Delsarte–Yudin bounds for 19 quaternionic lines on ℍP² with the Riesz repulsion 1/r¹²

N = 19 lines in quaternionic 3-space act as classical particles. Unit vectors x and y have the distance r = √(1 − |⟨x,y⟩|²). The energy E sums 1/r¹² over all 171 pairs, and E₀ is its minimum.

Bounds are rounded outwards (lower ones down, upper ones up). Gaps come from the printed bounds.

With t = |⟨x,y⟩|², a pair has f(t) = 1/(1 − t)⁶. The zonal polynomials of ℍP² are P₁ = (3t − 1)/2, P₂ = (28t² − 21t + 3)/10, P₃ = (30t³ − 36t² + 12t − 1)/5, P₄ = (99t⁴ − 165t³ + 90t² − 18t + 1)/7, … By the addition theorem, each structure factor S_k = 1 + (2/19) Σ_pairs P_k(t) is a sum of squares. For h = Σ c_k P_k,
E = 180.5 c₀ − 9.5 h(1) + Σ_pairs (f − h) + 9.5 Σ_(k≥1) c_k S_k,
so E₀ ≥ 180.5 c₀ − 9.5 h(1) if h ≤ f and c₁, c₂, … ≥ 0.

Where should h touch f? The uniform moments are ⟨t^j⟩ = 1/3, 1/7, 1/14, … If S₁ to S_m vanished, a particle's 18 partners would have Σ t^j = 19⟨t^j⟩ − 1 = 16/3, 12/7, 5/14, … up to j = m. Rule m, the Gauss or Radau quadrature for these sums, puts w partners at each root t of a polynomial. As f's derivatives are nonnegative, its Hermite interpolant there is an h ≤ f. Each has c_k ≥ 0, and proves E₀ ≥ 9.5 Σ w f. The last column is the rule's own 1 + Σ w P_(m+1)(t), which no real configuration can make negative. All entries are calculated from the unrounded t and w.
m | polynomial | t (w) | f(t) | lower bound | S_(m+1)
1 | 27t − 8 | 8/27 (18) | 8.235 | 1408 | −0.38
2 | t(28t − 9) | 0 (1.41), 9/28 (16.59) | 1.000, 10.24 | 1627.9 | 1.2
At m = 3, 56t² + 63t − 24 has a root outside (0, 1). Rule 2 has S₄ = 1.4, S₅ = 0.62, S₆ = 1.1, S₇ = 1.0, S₈ = 1.0, and nothing negative up to k = 14, so by duality those degrees add nothing.

For an explicit h of degree 2, round the nodes to 0, 0.32, 0.32 (doubled where h is tangent). Calculated unrounded and shown to 3 decimals, f's divided differences are
order 0: 1, 10.115, 10.115
order 1: 28.483, 89.246
order 2: 189.885
h = 1 + 28.483t + 189.885t(t − 0.32)
= 1 − 32.28t + 189.885t²
= 17.366 + 73.422 P₁ + 67.816 P₂.
Here f − h = t(t − 0.32)² f⁽³⁾(ξ)/6 ≥ 0, h(1) = 158.604 and E₀ ≥ 1627.

The best of 1000 numerical descents has, numerically, 6 kinds of site (4 + 4 + 4 + 4 + 2 + 1), with t from 0.0003 to 0.340. Its verified energy gives 1627.9 ≤ E₀ ≤ 1679.8. Relative to the upper bound, the gap is 16% at degree 1 and 3.1% at 2.

Of the remaining gap of 51.9, Σ (f − h) supplies 68.0% (all shares are uncertified, and from unrounded values). Here the trial's pairs are assigned to the relaxed optimum's nearest shell in t:
r | partners, relaxed | partners, trial | share of gap
0.824 | 16.6 | 16.74 | 67.7%
1.000 | 1.41 | 1.26 | 0.3%
The S_k supply 32.0%. Forbidding P_k at degree 2 adds the last column to the relative gap. A 0 means zero within the solvers' tolerance.
k | c_k | relaxed S_k | trial S_k | share of gap | loss
1 | 74.1 | 0 | 4.9×10⁻⁶ | under 0.1% | 87%
2 | 68.7 | 0 | 0.025 | 32.0% | 13%

No slack term can exceed the gap, so a ground state has every r ≥ 0.68 (by interval bounds on the last f − h; the trial's least is 0.812) and S₁ ≤ 51.9/(9.5c₁) ≤ 0.074.